A one-dimensional complex A₃B₃ with contact forces

The real line holds three bosons A of mass 5 and charge −1 and three bosons B of mass 2 and charge 1. H = Σpᵢ²/2mᵢ + Σgᵢⱼδ(xᵢ − xⱼ) over 15 pairs (ħ = 1), with the charges' products g(AA) = 1, g(AB) = −1 and g(BB) = 1. Is A₃B₃ stable, and where is the bottom E of its spectrum?

Decimal bounds are rounded outwards (lower ones down, upper ones up). Percentages come from the printed bounds.

A pair of reduced mass μ has the cusp exp(−κ|x|), with κ = −μg: κ(AA) = −1 × 5/2 = −5/2, κ(AB) = 1 × 10/7 = 10/7 and κ(BB) = −1 × 1 = −1. So AB is bound at −½ × 10/7 × 1 = −5/7.

Hall–Post: the internal kinetic energy is the sum of the pairs' relative ones with weights (mᵢ + mⱼ)/21, and each weight divides that pair's energy. Dropping the AA and BB repulsion leaves E ≥ −9 × (5/7)/(1/3) = −135/7 ≥ −19.2858.

Barta: E is at least the least Hψ/ψ of any positive ψ. The product ψ of the 15 cusps cancels every δ, and decays in each gap at the rate a = Σκ of the pairs spanning it. With vᵢ = −∂ᵢ ln ψ/mᵢ, the ten orderings up to reflection have
ordering | a | v | Hψ/ψ = −Σ½mv²
AAABBB | −5/7, 25/7, 90/7, 46/7, 16/7 | 1/7, −6/7, −13/7, 22/7, 15/7, 8/7 | −184/7
AABABB | −5/7, 25/7, 1/7, 46/7, 16/7 | 1/7, −6/7, 12/7, −9/7, 15/7, 8/7 | −104/7
AABBAB | −5/7, 25/7, 1/7, −9/7, 16/7 | 1/7, −6/7, 12/7, 5/7, −5/7, 8/7 | −388/49
AABBBA | −5/7, 25/7, 1/7, −9/7, −5/7 | 1/7, −6/7, 12/7, 5/7, −2/7, −1/7 | −268/49
ABAABB | −5/7, −9/7, 1/7, 46/7, 16/7 | 1/7, 2/7, −2/7, −9/7, 15/7, 8/7 | −508/49
ABABAB | −5/7, −9/7, 1/7, −9/7, 16/7 | 1/7, 2/7, −2/7, 5/7, −5/7, 8/7 | −24/7
ABABBA | −5/7, −9/7, 1/7, −9/7, −5/7 | 1/7, 2/7, −2/7, 5/7, −2/7, −1/7 | −48/49
ABBAAB | −5/7, −9/7, 1/7, −9/7, 16/7 | 1/7, 2/7, −5/7, 2/7, −5/7, 8/7 | −24/7
BAAABB | 16/7, −9/7, 1/7, 46/7, 16/7 | −8/7, 5/7, −2/7, −9/7, 15/7, 8/7 | −628/49
BAABAB | 16/7, −9/7, 1/7, −9/7, 16/7 | −8/7, 5/7, −2/7, 5/7, −5/7, 8/7 | −288/49
The least value, in AAABBB, proves E ≥ −184/7 ≥ −26.2858. The rate between AB and A₂B₂ is −9/7, so ψ is not normalizable and is no trial state.

The v need not be a gradient. Squaring ∂ᵢ + mᵢvᵢ proves E ≥ −max Σ½mv² whenever the separation speeds of two neighbours, before and after their exchange, add up to at least −2g: −2 for AA, 2 for AB and −2 for BB. The optimum rounds to this, with v reversed and negated in mirror images.
ordering | v | Σ½mv²
AAABBB | 0, 0, −0.86, 1.57, 0.57, 0 | 4.6388
AABABB | 0, −0.93, 0.44, 0.01, 1.43, 0.43 | 4.5859
AABBAB | −0.01, −1.01, 0.8, −0.2, 0.38, 1.02 | 4.6319
AABBBA | 0, −0.82, 1.21, 0.21, −0.79, 0.57 | 4.62555
ABAABB | −0.67, −0.14, 0.49, −0.51, 1.43, 0.43 | 4.62215
ABABAB | −0.88, −0.33, −0.14, 0.4, 0.46, 1.38 | 4.6873
ABABBA | −0.86, −0.17, −0.2, 0.8, −0.2, 0.88 | 4.5939
ABBAAB | −0.74, 0.29, −0.71, 0.75, −0.25, 1.06 | 4.6433
BAAABB | −1.05, 0.42, 0, −0.68, 1.34, 0.34 | 4.6107
BAABAB | −1.16, 0.29, −0.71, 0.29, 0.27, 1.24 | 4.62005
In BAAABB, for instance, BA has 1.47 + 0.53 = 2 with ABAABB, AA has 2 × (−0.42) = −0.84, AA has 2 × (−0.68) = −1.36, AB has 2.02 − 0.02 = 2 with BAABAB and BB has 2 × (−1) = −2. Hence E ≥ −4.6873.

For an upper bound, let the rate in a gap depend freely on the two groups that it separates: a = 2.3 for A–A₂B₃, 2.2 for B–A₃B₂, 5.6 for A₂–AB₃, 1.9 for AB–A₂B₂, 5.5 for B₂–A₃B, 10 for A₃–B₃ and 3.1 for A₂B–AB₂.
ordering | probability, rounded to sum to 1 | v | Σ½mv² | contacts Σga
AAABBB | 0.0066 | −0.46, −0.66, −0.88, 2.25, 1.65, 1.1 | 12.55 | 2.3 + 5.6 − 10 + 5.5 + 2.2 = 5.6
AABABB | 0.0212 | −0.46, −0.66, 1.25, −0.48, 1.65, 1.1 | 7.689 | 2.3 − 5.6 − 3.1 − 5.5 + 2.2 = −9.7
AABBAB | 0.0614 | −0.46, −0.66, 1.25, 0.6, −0.06, 1.1 | 4.760 | 2.3 − 5.6 + 3.1 − 1.9 − 2.2 = −4.3
AABBBA | 0.0587 | −0.46, −0.66, 1.25, 0.6, −0.2, 0.46 | 4.110 | 2.3 − 5.6 + 3.1 + 1.9 − 2.3 = −0.6
ABAABB | 0.0625 | −0.46, 0.2, −0.24, −0.48, 1.65, 1.1 | 5.222 | −2.3 − 1.9 + 3.1 − 5.5 + 2.2 = −4.4
ABABAB | 0.1810 | −0.46, 0.2, −0.24, 0.6, −0.06, 1.1 | 2.292 | −2.3 − 1.9 − 3.1 − 1.9 − 2.2 = −11.4
ABABBA | 0.1731 | −0.46, 0.2, −0.24, 0.6, −0.2, 0.46 | 1.642 | −2.3 − 1.9 − 3.1 + 1.9 − 2.3 = −7.7
ABBAAB | 0.1810 | −0.46, 0.2, −0.6, 0.24, −0.06, 1.1 | 2.292 | −2.3 + 1.9 − 3.1 + 1.9 − 2.2 = −3.8
BAAABB | 0.0653 | −1.1, 0.06, −0.24, −0.48, 1.65, 1.1 | 5.872 | −2.2 + 1.9 + 3.1 − 5.5 + 2.2 = −0.5
BAABAB | 0.1892 | −1.1, 0.06, −0.24, 0.6, −0.06, 1.1 | 2.942 | −2.2 + 1.9 − 3.1 − 1.9 − 2.2 = −7.5
The unrounded entries give E ≤ −3.1186, and sums of 3, 8 and 24 such functions, which lack in–out correlation between identical particles, give −3.1632, −3.2089 and −3.2343 (1.0 s).

Against E ≤ −3.2343, relative gaps are 496% for Hall–Post, 713% for Barta and 43% for the unrounded v, whose bound is −4.6251 (30 ms). Dropping the AA repulsion lowers that to −6.766. Dropping the BB repulsion lowers that to −7.225.

The same bound on the fragments gives thresholds of at least −3.6141 for B + A₃B₂, at least −3.1387 for AB + A₂B₂, at least −2.9873 for A + A₂B₃, at least −2.6243 for A₂B + AB₂, at least −2.1329 for B₂ + A₃B, at least −1.3557 for A₂ + AB₃ and 0 for A₃ + B₃. The upper bound is not below the value for B + A₃B₂, so stability is left open.